The transverse-field Ising model on a polyhedron of 2 triangles and 7 quadrilaterals, at Γ = 1

With Pauli matrices on 10 sites, H = C − Γ Σ Xᵢ and C = Σ J ZᵢZⱼ over 17 bonds:
J = 1 on the path 1–2–…–10, 1–6, 1–7, 2–10, 3–6, 3–10, 4–9, 5–8, 7–10
Bound the lowest energy E₀.

Bounds are rounded outwards (lower ones down, upper ones up), and the values g(b) are rounded down before they are summed. Errors come from the printed bounds.

C is least, −13, in 4 configurations, such as {1,3,5,7,9} down, which frustrates 1–7, 2–10. So −13 − 10×1 = −23 ≤ E₀ ≤ −13. Give each site half of its bonds' energy, of size at most ½Σ|J|. Xᵢ anticommutes with that, so E₀ ≥ −6×√(1² + 1.5²) − 4×√(1² + 2²) ≥ −19.761. That ignores frustration. Sharing out only 0.7C, and bounding the rest by C's minimum, E₀ ≥ −0.3×13 − 6×√(1² + 1.05²) − 4×√(1² + 1.4²) ≥ −19.482.

No off-diagonal element is positive, so E₀ ≥ min Hψ/ψ over configurations, for any ψ > 0 (Barta). Take ψ = r^(C/2) with r = 0.7. If flipping site i raises C by 2bᵢ, then Hψ/ψ = Σ g(bᵢ) with g(b) = −b/2 − 0.7ᵇ, which is at least −2.241 at b = 4, −1.843 at 3, −1.49 at 2, −1.2 at 1, −1 at 0, −0.929 at −1, −1.041 at −2, −1.416 at −3, −2.165 at −4. The worst configuration at each value of C:
C | configurations | down spins of the worst | Hψ/ψ
−13 | 4 | {1,3,5,7,9} | 2g(4) + 4g(3) + 2g(2) + 2g(1) ≥ −17.234
−11 | 4 | {3,5,7,9} | 2g(4) + 4g(3) + 2g(2) + 2g(−1) ≥ −16.692
−9 | 14 | {2,4,6,8} | g(4) + 4g(3) + g(2) + 2g(1) + g(0) + g(−2) ≥ −15.544
−7 | 40 | {1,3,5,7} | 2g(4) + g(3) + g(2) + 4g(1) + g(0) + g(−3) ≥ −15.031
−5 | 92 | {1,4,6,8} | 3g(3) + 2g(2) + 2g(1) + g(0) + g(−1) + g(−4) ≥ −15.003
−3 | 176 | {4,6,8} | g(4) + 3g(3) + g(1) + 2g(0) + g(−1) + g(−3) + g(−4) ≥ −15.48
−1 | 196 | {1,4,8} | 3g(3) + 2g(1) + g(0) + g(−1) + 2g(−2) + g(−4) ≥ −14.105
1 | 178 | {1,5,7} | g(3) + 2g(2) + 2g(1) + 2g(−1) + g(−2) + g(−3) + g(−4) ≥ −13.703
3 | 164 | {3,5} | g(4) + g(3) + g(1) + g(0) + 2g(−1) + g(−2) + 2g(−3) + g(−4) ≥ −14.18
5 | 92 | {4,8} | 2g(3) + 2g(1) + 2g(−2) + 2g(−3) + 2g(−4) ≥ −15.33
7 | 30 | {2,3} | g(2) + g(1) + g(0) + 2g(−1) + g(−2) + 3g(−3) + g(−4) ≥ −13.002
9 | 20 | {3} | g(4) + 2g(−1) + 2g(−2) + 4g(−3) + g(−4) ≥ −14.01
11 | 12 | {4} | g(3) + 2g(−1) + g(−2) + 3g(−3) + 3g(−4) ≥ −15.485
17 | 2 | {} | 6g(−3) + 4g(−4) ≥ −17.156
So Barta's bound is E₀ ≥ −17.234.

The eigenvector certifies −15.67013 ≤ E₀ ≤ −15.67012. It has mean X ≈ 0.47, and weight ≈ 0.54 on the 4 minima of C. Optimized Barta and Rayleigh bounds, with sizes counted after symmetry, and errors from that upper end relative to the 2.67012 that it gains below −13:
  log ψ ∝ C (1 parameter): −17.227 (58%) and −15.259 (15%)
  a weight per bond (7 parameters): −16.727 (40%) and −15.440 (8.6%)
  + ZᵢZⱼ at distance 2 (13 parameters): −15.909 (8.9%) and −15.604 (2.5%)
  + all ZᵢZⱼ (15 parameters): −15.816 (5.5%) and −15.619 (1.9%)
  + any function of each bᵢ (19 parameters): −15.752 (3.1%) and −15.647 (0.87%)
Minimizing ⟨H⟩ subject only to ⟨O†O⟩ ≥ 0 needs no enumeration. It gives −16.200 (20%; 48 moments) with O spanned by 1 and single Paulis, −16.100 (16%; 112 moments) with bond ZZ too and −15.703 (1.2%; 732 moments, 0.5 s) with all bond strings.

The two simple lower bounds at other fields, each retuned, with wC shared out among the sites and the rest bounded by C's minimum:
Γ | w | anticommutation ≥ | r | Barta ≥ | E₀ ≤
0.25 | 0.2 | −14.63 | 0.49 | −13.52 | −13.20
3 | 1 | −34.55 | 0.859 | −33.46 | −31.45
10 | 1 | −101.47 | 0.9522 | −101.16 | −100.42